Covering a molecule with small reduced density matrices: 10 electrons in 7 orbitals of formaldonitrone

Formaldonitrone (CH₃NO, SMILES C=[NH+][O-]). It lies in the xy plane. Bond lengths in Å: C–N 1.29; N–O 1.24. We keep 10 electrons in 7 localized RHF/def2-SVP orbitals, and freeze the other 14. Filled in the mean field: 1 = σ(C–N), 2 = s(O), 3 = πz(C–N), 4 = p(O), 5 = pz(O). Empty: 6 = πz*(C–N–O), 7 = σ*(C–N).

H = Σ h_pq E_pq + ½ Σ (pq|rs)(E_pq E_rs − δ_qr E_ps), where E_pq = a_p†a_q + b_p†b_q, and a and b annihilate up and down electrons. Our bounds are for this finite model, defined by these rounded integrals, with h_pq = h_qp, (pq|rs) = (qp|rs) = (rs|pq) and all others zero. Repulsion integrals under 6 were replaced by their mean field. All energies are in millihartree.
h11 = −4885, h22 = −5346, h33 = −3881, h44 = −4984, h55 = −4818, h66 = −3739, h77 = −3359, h12 = 15, h14 = −85, h17 = 394, h24 = −20, h27 = 52, h35 = −340, h36 = 520, h47 = −93, h56 = −493
(11|11) = 847, (11|22) = 278, (11|33) = 578, (11|44) = 318, (11|55) = 336, (11|66) = 530, (11|77) = 728, (22|22) = 842, (22|33) = 267, (22|44) = 719, (22|55) = 657, (22|66) = 345, (22|77) = 272, (33|33) = 509, (33|44) = 300, (33|55) = 324, (33|66) = 482, (33|77) = 541, (44|44) = 753, (44|55) = 630, (44|66) = 362, (44|77) = 308, (55|55) = 647, (55|66) = 387, (55|77) = 327, (66|66) = 494, (66|77) = 524, (77|77) = 694
(13|13) = 71, (16|16) = 23, (17|17) = 160, (24|24) = 124, (25|25) = 106, (26|26) = 25, (35|35) = 24, (36|36) = 139, (37|37) = 31, (45|45) = 32, (46|46) = 6, (47|47) = 8, (56|56) = 92, (67|67) = 37
(11|14) = −21, (11|17) = −68, (11|24) = 10, (11|27) = 9, (11|35) = 11, (11|36) = −60, (11|47) = −29, (11|56) = −76, (22|14) = 11, (22|17) = −38, (22|27) = −20, (22|35) = 30, (22|36) = −55, (22|47) = 47, (22|56) = 177, (33|14) = −8, (33|17) = −39, (33|35) = 13, (33|36) = −50, (33|47) = −20, (33|56) = −67, (44|14) = 15, (44|17) = −45, (44|27) = −14, (44|35) = 38, (44|36) = −62, (44|47) = 43, (44|56) = 145, (55|14) = 12, (55|17) = −41, (55|27) = −12, (55|35) = 37, (55|36) = −59, (55|47) = 29, (55|56) = 140, (66|17) = −30, (66|35) = 11, (66|36) = −37, (66|47) = −12, (66|56) = −37, (77|14) = −18, (77|17) = −30, (77|24) = 6, (77|27) = 7, (77|36) = −26, (77|47) = −29, (77|56) = −79
(13|16) = −13, (13|26) = 7, (13|57) = −14, (13|67) = 46, (14|17) = −10, (14|36) = −9, (14|56) = 7, (15|16) = −6, (15|37) = −8, (16|37) = 26, (17|35) = −42, (17|36) = 114, (17|47) = −7, (17|56) = −10, (24|27) = 16, (25|26) = 50, (27|56) = −7, (35|36) = −54, (35|56) = 11, (36|56) = −14, (45|46) = 13, (47|56) = 22, (57|67) = −11

We want to raise a lower bound on the energy E of the lowest singlet by treating small clusters of orbitals exactly. Which clusters should they be, and how much does it matter that they agree where they overlap? The variational 2-RDM (two-electron reduced density matrix) lower bound, or bootstrap, is a semidefinite program. Its unknowns are the one- and two-body moments (expectation values), and it minimizes ⟨H⟩ under conditions that the true state meets. The moments that it finds, the minimizer, need not be those of any state. They can be taken real, and averaged over spin rotations and the changes of orbitals' signs that leave H unchanged. We start with the sum rules ⟨N⟩ = 10, ⟨E_pq N⟩ = 10⟨E_pq⟩ and ⟨S²⟩ = 0, and with ⟨O†O⟩ ≥ 0 for every O that removes two electrons (the P condition), adds two (Q) or moves one (G). At each step we try several further conditions, and keep the cheapest that gains at least nine tenths as much as the best.

For orbital 1, say, α1 = a1†a1, β1 = b1†b1, α1′ = 1 − α1, n1 = E11, m1 = 2 − n1, S1 is its spin, and z1, s1 and d1 project on zero, single and double occupation. A configuration lists the number of electrons in each orbital. The upper bound comes from a truncated configuration-interaction (CI) trial state, here multireference CISD (up to two electrons moved from 2222200 or 2202220), at −27378.332. Its main configurations, with their weights rounded down, are 2222200 94.6%, 2202220 2.4%, 2222020 0.96%, 1212211 0.74%, 2212120 0.67%, 0222202 0.27%. We build several such states with the help of full CI, which is affordable here, and pick one with a small error. Full CI also guides the search, by showing how much is left to gain. Numbers are computed in floating point unless they are called proved. Proved bounds are rounded outwards. Unproved energies and gains can be off by 1 in their last digit, as we round them so that they add up. Working uses the printed numbers, an expectation value given without working uses the unrounded moments, and a 0 may be a small number rounded.

Step 1. P, Q and G give −27380.559, which leaves a gap of 2.227. We show a few of the moments, rounded, in units of 10⁻⁵. We mostly pick ones that differ a lot from the trial state's, or that a test below depends on.
moment | meaning | trial state | minimizer
z1 | σ(C–N) empty | 301 | 372
m1n7 | holes in σ(C–N) times electrons in σ*(C–N) | 1954 | 2291
m4n7 | holes in p(O) times electrons in σ*(C–N) | 66 | 150
n6n7 | electrons in πz*(C–N–O) times electrons in σ*(C–N) | 920 | 1659
S6·S7 | spin correlation of πz*(C–N–O) and σ*(C–N) | −321 | −492
E63² | a pair from πz(C–N) to πz*(C–N–O) | −30797 | −31757
E71² | a pair from σ(C–N) to σ*(C–N) | −10633 | −11752
Against the trial state, the minimizer changes the terms of H that move no electrons by +5.09. Among the others, it saves most on moving a pair from σ(C–N) to σ*(C–N) (−1.79), then a pair from πz(C–N) to πz*(C–N–O) (−1.33), then two electrons from σ(C–N) and πz(C–N) to πz*(C–N–O) and σ*(C–N) (−1.17).

Erdahl's T1 condition is ⟨O†O + OO†⟩ ≥ 0 for any sum O of products of three annihilators. The three-body terms cancel. T2 is like T1, but for products of a creator followed by two annihilators. The negative eigenvalues of the whole T1 matrix, over spin orbitals, add up to −1565 in those units, with most weight on products of the orbitals 367 (19%), 137 (14%), 366 (11%) and 167 (10%). Those of T2 add up to −13926, led by 6†37 (7%), 3†36 (5%), 3†16 (5%) and 6†17 (5%).

To find the numbered tests, we scan thousands of simple inequalities at the minimizer, and pick a few that it breaks, favouring short ones with a large estimated gain.

(1) X = n7 − m1, the electrons in σ(C–N) and σ*(C–N) less 2, takes integer values, so X² ≥ X.
⟨X⟩ = ⟨n7 − m1⟩ = 1674 − 1461 = 213
⟨X²⟩ = ⟨m1 + n7 + 2 z1 + 2 d7 − 2 m1n7⟩ = 1461 + 1674 + 2(372) + 2(399) − 2(2291) = 95
⟨½X(X − 1)⟩ = ½(95) − ½(213) = −59, which is impossible. The trial state gives 47.

(2) X = α7 + β7 − α1′ − β1′ − α4′ takes integer values, so X(X − 1) ≥ 0.
⟨½X(X − 1)⟩ = ⟨α1′ + β1′ + α4′ + α1′β1′ + α1′α4′ + β1′α4′ − α1′α7 − β1′α7 − α1′β7 − β1′β7 − α4′α7 − α4′β7 + α7β7⟩ = 731 + 731 + 57 + 372 + 8 + 18 − 719 − 427 − 427 − 719 − 56 − 18 + 399 = −50, which is impossible. The trial state gives 47.

We can ask that a few orbitals have a positive reduced density matrix, with only the electron numbers and spins that the other orbitals can complete. Its higher moments are new unknowns, shared with any other condition on those orbitals.
A condition's cost is its number of Lagrange multipliers: one for an equation or inequality, and r(r + 1)/2 for each spin block with r rows, which makes 3724 for P, Q and G. Its least eigenvalue is that of its matrix at the current minimizer, in the moments' units, with a row for each distinct product of operators. Its gain is the rise in the bound when we add it and solve again. A density matrix has a row for each allowed state. Higher moments are chosen to make the least eigenvalue as large as possible, even where kept conditions share them.
We rank the small sets of orbitals by an estimate of their gain, and try the leading ones and a few others.
condition | cost | least eigenvalue | gain
density matrix of {1,7} | 15 | −7.3 | 0.063
density matrix of {1,3,5} | 91 | 1.3 | 0.000
density matrix of {1,3,7} | 91 | −11 | 0.477
density matrix of {1,4,7} | 91 | −4.6 | 0.071
density matrix of {1,6,7} | 91 | −14 | 0.312
density matrix of {3,5,7} | 91 | −26 | 0.196
We keep the density matrix of {1,3,7}, and the gap falls to 1.750.

T2′ extends T2 by letting each of its two squares add its own single annihilators, on any of the same orbitals, to O. Braces limit O to some orbitals. Doublet or quartet limits O to that spin.
How much of that density matrix was needed? Each of these follows from it, and is tried in its place.
condition | cost | least eigenvalue | gain | part of its gain
T1 on {1,3,7} | 37 | −85 | 0.122 | 26%
quartet T2 on {1,3,7} | 45 | −3.3 | 0.001 | under 1%
density matrices of {1,3}, {1,7} and {3,7} | 45 | −36 | 0.121 | 25%
T2′ on {1,3,7} | 606 | −123 | 0.282 | 59%
T1 on {1,3,7} plus T2′ on {1,3,7} | 643 | – | 0.348 | 73%

Step 2.
moment | meaning | trial state | minimizer
d6 | πz*(C–N–O) doubly occupied | 4166 | 4487
n6 | electrons in πz*(C–N–O) | 9232 | 9772
z1 | σ(C–N) empty | 301 | 369
S1·S6 | spin correlation of σ(C–N) and πz*(C–N–O) | 183 | 199
E71² | a pair from σ(C–N) to σ*(C–N) | −10633 | −11690

(3) W = 3 S1·S7 − 5 S1·S6 vanishes unless σ(C–N) has an unpaired electron. If only orbital 7 has one too, W ≥ −9/4, and if only 6 has, W ≥ −5/4. If both have, W is −½ in the quartet and −3 or 4 in the doublets. So W ≥ −3 s1.
⟨3 s1 + 3 S1·S7 − 5 S1·S6⟩ = 3(741) + 3(−458) − 5(199) = −146, which is impossible. The trial state gives 89.

An independent density matrix keeps its higher moments to itself, which matters only if it has two or more orbitals in common with another.
condition | cost | least eigenvalue | gain if independent | gain
density matrix of {1,3,6} | 91 | −8.8 | 0.078 | 0.115
density matrix of {1,6,7} | 91 | −3.8 | 0.068 | 0.068
density matrix of {3,5,6} | 91 | −2.2 | – | 0.025
density matrix of {3,5,7} | 91 | −6.3 | 0.047 | 0.079
density matrix of {5,6,7} | 91 | −0.17 | – | 0.002
We keep the density matrix of {1,3,6}, and the gap falls to 1.635.

Step 3. The unit is now 10⁻⁴.
moment | meaning | trial state | minimizer
d6 | πz*(C–N–O) doubly occupied | 417 | 445
m5 | holes in pz(O) | 277 | 302
n6 | electrons in πz*(C–N–O) | 923 | 974
E63² | a pair from πz(C–N) to πz*(C–N–O) | −3080 | −3150
E71² | a pair from σ(C–N) to σ*(C–N) | −1063 | −1164

The negative eigenvalues of T1 add up to −66, led by 367 (17%), 366 (15%), 177 (12%) and 167 (11%). Those of T2 add up to −745, led by 6†17 (6%), 6†37 (6%), 3†16 (5%) and 3†36 (4%).

condition | cost | least eigenvalue | gain if independent | gain
density matrix of {1,6,7} | 91 | −0.08 | 0.036 | 0.049
density matrix of {2,4,7} | 91 | −0.01 | – | 0.002
density matrix of {3,5,6} | 91 | −0.22 | 0.041 | 0.089
density matrix of {3,5,7} | 91 | −0.40 | 0.022 | 0.061
density matrix of {4,5,7} | 91 | −0.01 | – | 0.001
The last addition has raised the gain of the density matrix of {3,5,6} from 0.025 to 0.089. We keep the density matrix of {3,5,6}, and the gap falls to 1.546.

In one more step we solve with 5 conditions, but the one that we would keep narrows the gap by only 2%. We stop without it.

These three additions cost 273. Leaving out each addition in turn would lose 0.280, 0.179 and 0.089. For comparison, P, Q and G would leave 1.461 with the density matrices of all triples at a cost of 3185, or 1.298 with all of T1 at a cost of 6958, or 0.551 with all of T2′ at a cost of 74781.

For the conditions that we kept, the Lagrange multipliers write H as a constant plus terms with nonnegative expectation values (a sum-of-squares certificate, too long to print). Rounding them and the trial state, checking in exact arithmetic and rounding the result outwards proves −27379.878 ≤ E ≤ −27378.331.
Evaluating the certificate in the trial state shows where the remaining gap is, rounded so as to add up: 0.034 in P, 0.309 in Q, 1.076 in G, 0.080 in the density matrix of {1,3,7}, 0.012 in the density matrix of {1,3,6} and 0.035 in the density matrix of {3,5,6}. Full CI gives −27378.845, so 0.513 of the gap is the trial state's own error.